Two qubits with YY coupling, and two modes with longitudinal and transverse coupling

With Pauli matrices X, Y, Z and untruncated oscillators a and b, in units of a's quantum,
H = 0.5(Z₁ + Z₂) − 0.5Y₁Y₂ + a†a + 1.5b†b + 0.5(Z₁ + Z₂)(a + a†) + (0.5X₁ + 0.25X₂)(b + b†).
Bound the ground energy E from below, by sums of squares and by constraints on the ground state's moments.

Bounds are rounded outwards (lower ones down, upper ones up). Gaps and percentages come from the printed numbers, unless stated otherwise.

H is real and commutes with Z₁Z₂(−1)^(b†b). A Ritz state with up to 12 quanta gives E ≤ −2.11822610, which is S ≈ 1.00 below the uncoupled level at −1.118. Dropping the squares A†A with A = 0.5(Z₁ + Z₂) + a and 1.5A†A with A = (1/3)X₁ + (1/6)X₂ + b leaves −17/24 + 0.5(Z₁ + Z₂) − (1/6)X₁X₂ − 0.5(Y₁Y₂ + Z₁Z₂), so E ≥ −2.2625, a gap of 0.14 S.

Any other squares A†A may be dropped too, if what remains acts on the qubits alone. Letting A combine a, a†, b, b† and qubit operators of the same symmetry gives −2.1467, closing 80% of that gap. Further terms in A, the best pair first, with the runners-up in brackets:
iY₁b and iY₁b†: −2.1266, 94% closed (in their place, the pair with iY₁a would reach about −2.1266 and that with iY₁Z₂b −2.1287).
Z₁a and Z₁a†: −2.1217, 98% closed (in their place, the pair with Y₁Y₂a would reach about −2.1230 and that with X₁X₂a −2.1235).
X₁X₂a and X₁X₂a†: −2.1200, 99% closed (in their place, the pair with Z₁Z₂a would reach about −2.1201 and that with Y₁Y₂a −2.1201).
iX₁Y₂a and iX₁Y₂a†: −2.11891, 99.5% closed (in their place, the pair with X₁b would reach about −2.11915 and that with X₂b −2.11968).

Pruned and rounded, such a certificate is H = R + Σ Qᵢⱼvᵢ†vⱼ, with Q positive semidefinite and given by its lower triangle:
v = (Z₁, Z₂, iX₁Y₂, iY₁X₂, Y₁Y₂, a, a†, Z₁a, iY₁b, iY₁b†),
Q = [0.701; −0.089, 0.529; 0.302, −0.192, 0.181; 0.192, −0.052, 0.089, 0.194; 0.393, −0.294, 0.25, 0.25, 0.48; 0.443, 0.528, 0.029, 0.035, −0.055, 0.989; 0.057, −0.028, 0.029, 0.035, 0.055, 0, 0.01; 0, 0, 0, 0, 0, 0, 0, 0.001; 0.349, −0.042, 0.077, 0.194, 0.12, 0.013, 0.076, 0, 1.458; 0.151, −0.042, 0.077, 0.056, 0.12, 0.076, 0.013, 0, 0, 0.042].
Expanding reproduces H's terms with oscillators, for example:
Z₁a: 0.443 + 0.057 = 0.5
Z₂a: 0.528 − 0.028 = 0.5
X₁b: 0.349 + 0.151 = 0.5
X₂b: 0.194 + 0.056 = 0.25
a†a: 0.989 + 0.01 + 0.001 = 1
b†b: 1.458 + 0.042 = 1.5
iY₂b: 0.12 − 0.12 = 0
iX₁Y₂a: −0.029 + 0.029 = 0
iY₁X₂a: −0.035 + 0.035 = 0
Y₁Y₂a: −0.055 + 0.055 = 0
What remains is R = −2.137, so E ≥ −2.137. This short version closes 87% of the first gap.

Allowing every A that is linear in the oscillators is the same as minimizing ⟨H⟩ over moments of degree 2 with all ⟨A†A⟩ ≥ 0, and gives −2.11834. An eigenstate also has ⟨[H, O]⟩ = 0, which that optimum violates. Of the most violated cases, these four gain most, with shares from unrounded bounds:
[H, X₁X₂a] = 0.5i(X₁Y₂ + Y₁X₂) − X₁X₂a + i(X₁Y₂a + Y₁X₂a) + i(X₁Y₂a² + X₁Y₂a†a + Y₁X₂a² + Y₁X₂a†a) has the mean 0.0083. Imposed alone, it closes 7.4% of what is left.
[H, Y₁Y₂a] = −0.5i(X₁Y₂ + Y₁X₂) − i(X₁Y₂a + Y₁X₂a) − Y₁Y₂a − i(X₁Y₂a² + X₁Y₂a†a + Y₁X₂a² + Y₁X₂a†a − Z₁Y₂ab − Z₁Y₂b†a) + 0.5i(Y₁Z₂ab + Y₁Z₂b†a) has the mean −0.0072. Imposed alone, it closes 5.4% of what is left.
[H, iY₁X₂a] = 0.5(X₁X₂ − Y₁Y₂) − Z₂a + X₁X₂a − Y₁Y₂a − iY₁X₂a + X₁X₂a² + X₁X₂a†a − Y₁Y₂a² − Y₁Y₂a†a − Z₁X₂ab − Z₁X₂b†a has the mean −0.0080. Imposed alone, it closes 1.5% of what is left.
[H, iX₁Y₂a] = 0.5(X₁X₂ − Y₁Y₂) − Z₁a + X₁X₂a − Y₁Y₂a − iX₁Y₂a + X₁X₂a² + X₁X₂a†a − Y₁Y₂a² − Y₁Y₂a†a − 0.5(X₁Z₂ab + X₁Z₂b†a) has the mean −0.0078. Imposed alone, it closes 1.5% of what is left.
A ground state has ⟨O†[H, O]⟩ ≥ 0 as well, since O cannot lower its energy. The cases that limit the fourth moments are
O = a²: ⟨Z₁a†²a + Z₂a†²a + 2a†²a²⟩ ≤ 0.
O = ab: ⟨0.5(X₁a†b†a + Z₁a†b†b + Z₂a†b†b) + 0.25X₂a†b†a + 2.5a†b†ab⟩ ≤ 0.
O = b²: ⟨X₁b†²b + 0.5X₂b†²b + 3b†²b²⟩ ≤ 0.

In the table O runs over the products whose commutator fits the degree, and ⟨Oᵢ†[H, Oⱼ]⟩ is a positive matrix.
constraints | moments | lower bound | gap/S | time
degree 2: squares | 65 | −2.11834 | 1.1e-4 | 20 ms
and [H, O] | 65 | −2.118275 | 4.9e-5 | 20 ms
and O†[H, O] | 65 | −2.118275 | 4.9e-5 | 40 ms
degree 4: squares alone | 291 | −2.11834 | 1.1e-4 | 0.2 s
and O†[H, O] for O = a², ab, b² | 291 | −2.1182322 | 6.1e-6 | 0.2 s
and [H, O] | 291 | −2.1182292 | 3.1e-6 | 0.2 s
and O†[H, O] | 291 | −2.11822611* | 1.0e-8 | 0.5 s
*Proved, but the solver was too inaccurate to tell whether these constraints give more.
Squares of degree 4 alone gain nothing, as their quartic terms cannot cancel. The solver's residuals are bounded with the ground state's ‖aᵏψ‖ ≤ 1 and ‖bᵏψ‖ ≤ 0.5ᵏ, which follow from taking those powers for O. Maximizing ⟨H⟩ under the last row's constraints gives E ≤ −2.1182260 with no trial state.

With ⟨H⟩ held below the Ritz bound, the sixth row encloses these moments of the equal mixture of ground states:
moment | first row's optimum (uncertified) | proved
⟨Z₁⟩ | −0.954 | [−0.9545, −0.9544]
⟨Z₂⟩ | −0.976 | [−0.9766, −0.9765]
⟨Y₁Y₂⟩ | 0.173 | [0.1731, 0.1733]
⟨Z₁a⟩ | −0.933 | [−0.9326, −0.9325]
⟨Z₂a⟩ | −0.950 | [−0.9497, −0.9496]
⟨X₁b⟩ | −0.123 | [−0.1225, −0.1224]
⟨X₂b⟩ | −0.060 | [−0.0599, −0.0597]
⟨a²⟩ | 0.941 | [0.9410, 0.9411]
⟨a†a⟩ | 0.934 | [0.9340, 0.9341]